Sums of squares for the gap of a 6-state chain with a matrix-product ground state

On an infinite chain with the states |0⟩, |1⟩, |2⟩, |3⟩, |4⟩, |5⟩, Ω has amplitudes ⋯A(s₁)A(s₂)⋯, where
A(0) = [[0,0,0], [1,0,0], [0,0,0]]
A(1) = [[1,0,0], [0,1,0], [0,0,1]]
A(2) = [[0,0,0], [2,0,0], [0,−3,0]]
A(3) = [[0,2,0], [0,0,1], [0,0,0]]
A(4) = [[0,2,0], [0,0,−3], [0,0,0]]
A(5) = [[2,0,0], [0,1,0], [0,0,−2]]
In H = Σhᵢ, each h projects 2 adjacent sites on the kernel of their density matrix in Ω. Bound the bulk gap Δ.

All bounds are rounded outwards (lower ones down, upper ones up). The percentage width comes from the printed bounds.

The entries of A(s₁)A(s₂) give the 2-site states that occur in Ω:
(1,1): |11⟩ + 2|15⟩ + 2|30⟩ + 4|32⟩ + 2|40⟩ + 4|42⟩ + 2|51⟩ + 4|55⟩
(1,2): 2|13⟩ + 2|14⟩ + 2|31⟩ + 2|35⟩ + 2|41⟩ + 2|45⟩ + 4|53⟩ + 4|54⟩
(1,3): 2|33⟩ − 6|34⟩ + 2|43⟩ − 6|44⟩
(2,1): |01⟩ + 2|05⟩ + |10⟩ + 2|12⟩ + 2|21⟩ + 4|25⟩ + |50⟩ + 2|52⟩
(2,2): 2|03⟩ + 2|04⟩ + |11⟩ + |15⟩ + 4|23⟩ + 4|24⟩ − 3|32⟩ + 9|42⟩ + |51⟩ + |55⟩
(2,3): |13⟩ − 3|14⟩ + |31⟩ − 2|35⟩ − 3|41⟩ + 6|45⟩ + |53⟩ − 3|54⟩
(3,1): −3|20⟩ − 6|22⟩
(3,2): −3|12⟩ − 3|21⟩ − 3|25⟩ + 6|52⟩
(3,3): |11⟩ − 2|15⟩ − 3|23⟩ + 9|24⟩ − 2|51⟩ + 4|55⟩
They span 9 of 36 dimensions. Products of length 2 span all 3×3 matrices and 3 sites have exactly 9 zero-energy states. So on any longer stretch those differ only by their end indices, and Ω is the infinite chain's only one. The range of h, split into the parts P that it does not mix, is the orthogonal complement, spanned by these vectors:
P₁: |00⟩
P₂: |02⟩
P₃: |01⟩ − |10⟩; |01⟩ − |50⟩; |12⟩ − |21⟩; |05⟩ − |10⟩ − |50⟩; |05⟩ + |12⟩ − |25⟩; 2|05⟩ + |10⟩ − |12⟩ − |21⟩ + |50⟩ − |52⟩
P₄: |03⟩ − |04⟩; |15⟩ − |51⟩; |30⟩ − |40⟩; 2|11⟩ + |30⟩ + |40⟩ − |51⟩ − |55⟩; |03⟩ + |04⟩ + |15⟩ + |23⟩ + |24⟩ + |32⟩ + |40⟩ − |42⟩ − |55⟩; |04⟩ − 2|15⟩ − |23⟩ − |24⟩ + |30⟩ + |42⟩ − |51⟩; |15⟩ − |23⟩ + |24⟩ + |30⟩ + |40⟩ + |51⟩ − 2|55⟩; |15⟩ + |30⟩ − 2|32⟩ + |40⟩ − |42⟩ + |51⟩ + |55⟩; 2|03⟩ + |04⟩ + 2|11⟩ + |15⟩ − |42⟩
P₅: |13⟩ − |31⟩; |14⟩ − |41⟩; |31⟩ − |41⟩ − |53⟩ + |54⟩; |13⟩ + |14⟩ + |31⟩ − |35⟩ − |53⟩; |13⟩ − |14⟩ + |35⟩ − |45⟩ + |53⟩ − |54⟩; |14⟩ + |35⟩ + |41⟩ + |45⟩ − |53⟩ − |54⟩
P₆: 2|20⟩ − |22⟩
P₇: |33⟩ − |43⟩; |34⟩ − |44⟩; 2|33⟩ + |34⟩ + |43⟩

The transfer map E(X) = ΣA(s)XA(s)ᵀ is [[5,8,0], [5,2,10], [0,9,5]] on X₁₁,X₂₂,X₃₃, [[3,−4], [−6,−1]] on X₁₂,X₂₃ (likewise transposed) and −3 on X₁₃ (likewise transposed). From (x + 8)(x + 3)²(x − 5)(x − 15)(x² − 2x − 27)² = 0 its top eigenvalue is λ = 15, with left eigenvector L = diag(1, 2, 2) and right R = diag(8, 10, 9). The next in modulus is −8, so the correlation length is 1.59.

One site has density matrix [[8,0,16,0,0,0], [0,23,0,0,0,0], [16,0,122,0,0,0], [0,0,0,29,−7,0], [0,0,0,−7,101,0], [0,0,0,0,0,62]]/345. A single mode Σₓe^(ikx)(Oₓ − ⟨O⟩)Ω is orthogonal to Ω, so Δ is at most its energy f/S, where f and S are the Fourier sums over all x of ⟨O₀†HOₓ⟩ and of the connected Cₓ = ⟨O₀†Oₓ⟩. Cₓ and S come from unrounded values. The 9 best distinct bounds from the |s⟩⟨t|, with k the best multiple of π/2 or π/3 for each O:
O | ⟨O⟩ | C₀, C₁, C₂ | f | k | S | Δ ≤
|2⟩⟨0| | 16/345 | 0.0210, −0.00215, 0.00115 | 0.01990 − 0.002255 cos k | π | 0.03026 | 0.733
|2⟩⟨1| | 0 | 1/15, 122/5175, 0.00688 | 0.04161 + 0.002456 cos k | 0 | 0.1398 | 0.316
|2⟩⟨2| | 122/345 | 0.229, −0.0694, −0.0000896 | 0.188 − 0.105 cos k | π | 0.407 | 0.720
|2⟩⟨3| | 0 | 29/345, −8/345, 8/1725 | 0.04999 − 0.01105 cos k | π | 49/345 | 0.430
|2⟩⟨4| | 0 | 101/345, 8/115, −8/575 | 0.2017 + 0.04994 cos k | π/3 | 0.3713 | 0.611
|2⟩⟨5| | 0 | 62/345, −116/5175, −4/575 | 0.123 − 0.0198 cos k | π/2 | 0.191 | 0.644
|4⟩⟨1| | 0 | 1/15, 101/5175, 0.00576 | 0.0650 + 0.0189 cos k | 0 | 923/7245 | 0.659
|4⟩⟨3| | −7/345 | 0.0836, −0.0108, 0.0127 | 0.06614 + 0.002023 cos k | π | 0.1525 | 0.421
|4⟩⟨4| | 101/345 | 0.207, −259/4761, 0.00814 | 0.1797 − 0.05472 cos k | π | 0.3731 | 0.629
Optimizing a plane wave of one tensor B that replaces the A's on 1, 2 sites (45, 270 parameters, 0.3 s) gives Δ ≤ 0.120, 0.104 at k = π.

Lower bounds. Let εₘ be the least nonzero level of m consecutive terms with open ends. Terms more than 1 apart commute, so their products are ≥ 0, and ‖h‖ ≤ 1. Squaring the block and adding its translates, as Knabe did, then gives Δ ≥ (mεₘ − 1)/(m − 1), which no length below makes positive. More flexibly, a semidefinite program makes Σᵢⱼhᵢhⱼ/(m − |i − j|) − γΣhᵢ/m + Y⊗1 − 1⊗Y ≥ 0 on the block, where Y acts on the excited states of m − 1 terms, within each class of strings that they connect. Over all translates Y cancels and only distant products are missing, so H² ≥ γH and Δ ≥ γ.
m | largest matrix | εₘ ≥ | unknowns in Y | γ | seconds
2 | 56 | 0.0477 | 96 | fails (≈ −0.39) | 0.2
3 | 304 | 0.0797 | 4196 | 0.0703 | 32

What mattered at m = 3. Each version of that inequality is limited by a worst block state (uncertified), whose products at distance 0, 1, … add up to about the best γ, in units of its energy. With Y = 0 it has 13, 52, 35% of its energy on successive terms, whereas Y forces equal shares.
version | % of its energy in the leading parts of h | products by distance | γ
Y = 0 | P₂: 38, P₆: 36, P₃: 15, P₁: 11 | 1.000, −1.385, 0.054 | none
no products beyond distance 1 | P₄: 48, P₃: 25, P₅: 24, P₇: 1, the rest: 2 | 1.000, −1.171 | none
full | P₄: 43, P₃: 33, P₅: 19, P₆: 2, the rest: 3 | 1.0000, −0.9998, 0.0701 | 0.0703
The best trial state puts <1, <1, 33, 47, 19, <1, 1% of its energy in P₁, P₂, P₃, P₄, P₅, P₆, P₇.

So 0.0703 ≤ Δ ≤ 0.104, a width of 32% of the upper bound. A ring of 5 sites has gap 0.104 (uncertified).